Making a bootstrap see the offset charge of a loop of four Josephson junctions

Superconducting islands 1, 2 and 3 and the ground, 0, are joined by the junctions 1–0, 1–3, 2–0 and 2–3 (flux phase π). A junction of the default area, 1, has capacitance C and Josephson energy 2, in units of e²/2C. H = 4(n − g)ᵀc⁻¹(n − g) + V, where c is the capacitance matrix in units of C, nⱼ = −i ∂/∂φⱼ counts Cooper pairs, with no cut-off, the offset charges are g = (0.1, 0.5, 0), and
  V = −2 cos φ₁ − 2 cos φ₂ − 2 cos(φ₁ − φ₃) + 2 cos(φ₂ − φ₃).
Bound the ground energy E₀.

Bounds, including those on the charging energy, ε and the shift, are rounded outwards (lower ones down, upper ones up). Gaps and percentages come from the printed numbers.

Here c = [2, 0, −1; 0, 2, −1; −1, −1, 2], so the charging energy at g = 0 is 3n₁² + 2n₁n₂ + 4n₁n₃ + 3n₂² + 4n₂n₃ + 4n₃². With the offsets it is 3n₁² + 2n₁n₂ + 4n₁n₃ + 3n₂² + 4n₂n₃ + 4n₃² − 1.6n₁ − 3.2n₂ − 2.4n₃ + 0.88. With uⱼ = exp(iφⱼ), n − g has the same commutators as n, so squares alone can't prove more than the ground energy at g = 0. But charges are integers, which makes each of these products P nonnegative:
  n₁(n₁ − 1), n₂(n₂ − 1), n₃(n₃ − 1), (n₁ + n₂)(n₁ + n₂ − 1), (n₁ + n₃)(n₁ + n₃ − 1), (n₂ + n₃)(n₂ + n₃ − 1), (n₁ − n₃)(n₁ − n₃ − 1), (n₁ − n₂)(n₁ − n₂ + 1), (n₂ − n₃)(n₂ − n₃ − 1), (n₁ + n₂ + n₃)(n₁ + n₂ + n₃ − 1)

Subtracting
  0.4n₂(n₂ − 1) + 0.4(n₂ + n₃)(n₂ + n₃ − 1) + 0.2(n₁ + n₂ + n₃)(n₁ + n₂ + n₃ − 1)
leaves the charging energy 2.8n₁² + 1.6n₁n₂ + 3.6n₁n₃ + 2n₂² + 2.8n₂n₃ + 3.4n₃² − 1.4n₁ − 2.2n₂ − 1.8n₃ + 0.88, which is at least 0.2477 for all real n. Its offset can only raise the energy, so E₀ ≥ 0.2477 + min ε, where ε is the local energy of any exp F under 2.8n₁² + 1.6n₁n₂ + 3.6n₁n₃ + 2n₂² + 2.8n₂n₃ + 3.4n₃² + V. Take
  F = 0.4 cos φ₁ + 0.5 cos φ₂ + 0.4 cos(φ₁ − φ₃) − 0.4 cos(φ₂ − φ₃)
  ∂₁F = −0.4 sin φ₁ − 0.4 sin(φ₁ − φ₃)
  ∂₂F = −0.5 sin φ₂ + 0.4 sin(φ₂ − φ₃)
  ∂₃F = 0.4 sin(φ₁ − φ₃) − 0.4 sin(φ₂ − φ₃)
  ε = −0.89 − 0.88 cos φ₁ − cos φ₂ − 0.04 cos φ₃ + 0.224 cos 2φ₁ + 0.16 cos(φ₁ + φ₂) − 0.96 cos(φ₁ − φ₃) + 0.25 cos 2φ₂ + 0.96 cos(φ₂ − φ₃) + 0.16 cos(2φ₁ − φ₃) + 0.04 cos(φ₁ + φ₂ − φ₃) − 0.16 cos(φ₁ − φ₂ + φ₃) + 0.12 cos(φ₁ − φ₂ − φ₃) − 0.12 cos(2φ₂ − φ₃) + 0.208 cos(2φ₁ − 2φ₃) − 0.16 cos(φ₁ + φ₂ − 2φ₃) + 0.208 cos(2φ₂ − 2φ₃)
A sum of squares proves ε ≥ −2.8, so E₀ ≥ −2.5523. On the charge states (−1, 1, 1), (0, 0, 0), (0, 0, 1), (0, 1, 0), (1, 1, −1), (1, 1, 0),
  H = [4.88, 0, 0, −1, 0, 0; 0, 0.88, 0, −1, 0, 0; 0, 0, 2.48, 1, 0, 0; −1, −1, 1, 0.68, −1, −1; 0, 0, 0, −1, 2.48, 0; 0, 0, 0, −1, 0, 4.08],
and the vector (0.17, 0.57, −0.3, 1, 0.3, 0.2) gives E₀ ≤ −0.86.

Level L imposes ⟨O†O⟩ ≥ 0 on products of up to L of V's exponentials, or up to L − 1 and one charge, and ⟨O†PO⟩ ≥ 0 on products of up to L − 1. The duals are checked exactly. The gap is the distance to the best upper bound, relative to the shift E₀(g) − E₀(0) ≈ 0.297.

L | free moments | lower bound without P | with P | gap | seconds
1 | 38 | −2.59 | −2.54 | 3.1 | 0.05
2 | 340 | −1.9420 | −1.6943 | 0.28 | 7

A trial state with all |nⱼ| ≤ 9 gives E₀ ≤ −1.611. At g = 0, the last bound without P and a similar trial state put E₀(0) in [−1.9420, −1.9088], so the shift lies in [0.214, 0.331]. At level 2 the heaviest term with P is about 0.51 O†PO, with P = n₂(n₂ − 1) and O ≈ 1 + 0.1u₁ − 0.1u₂ − 0.1u₂⁻¹ + 0.1u₁⁻¹ + 0.1u₁u₃⁻¹ + 0.2u₂u₃⁻¹ + 0.2u₂⁻¹u₃ + 0.1u₁⁻¹u₃, rounded to tenths and without any smaller terms.

kept at level 2 (selected cases) | lower bound | part of the full gain
no P | −1.9420 | 0%
only ⟨P⟩ ≥ 0 | −1.9160 | 10.5%
only single islands' P | −1.8053 | 55.2%
only P = n₁(n₁ − 1) | −1.9364 | 2.3%
only P = n₂(n₂ − 1) | −1.8126 | 52.2%
only P = n₃(n₃ − 1) | −1.9420 | 0%
only P = (n₁ + n₂)(n₁ + n₂ − 1) | −1.9290 | 5.2%
only P = (n₁ + n₃)(n₁ + n₃ − 1) | −1.9364 | 2.3%
only P = (n₂ + n₃)(n₂ + n₃ − 1) | −1.8126 | 52.2%
only P = (n₁ + n₂ + n₃)(n₁ + n₂ + n₃ − 1) | −1.8282 | 45.9%
everything | −1.6943 | 100%

The last optimum without P has ⟨n⟩ = g, and its least ⟨P⟩ is ⟨n₂(n₂ − 1)⟩ = −0.061, which no integer charge allows.

As the first offset varies:

g₁ | E₀, from level 2 and a trial state
0 | [−1.695, −1.624]
0.2 | [−1.672, −1.572]
0.3 | [−1.64, −1.50]
0.4 | [−1.59, −1.41]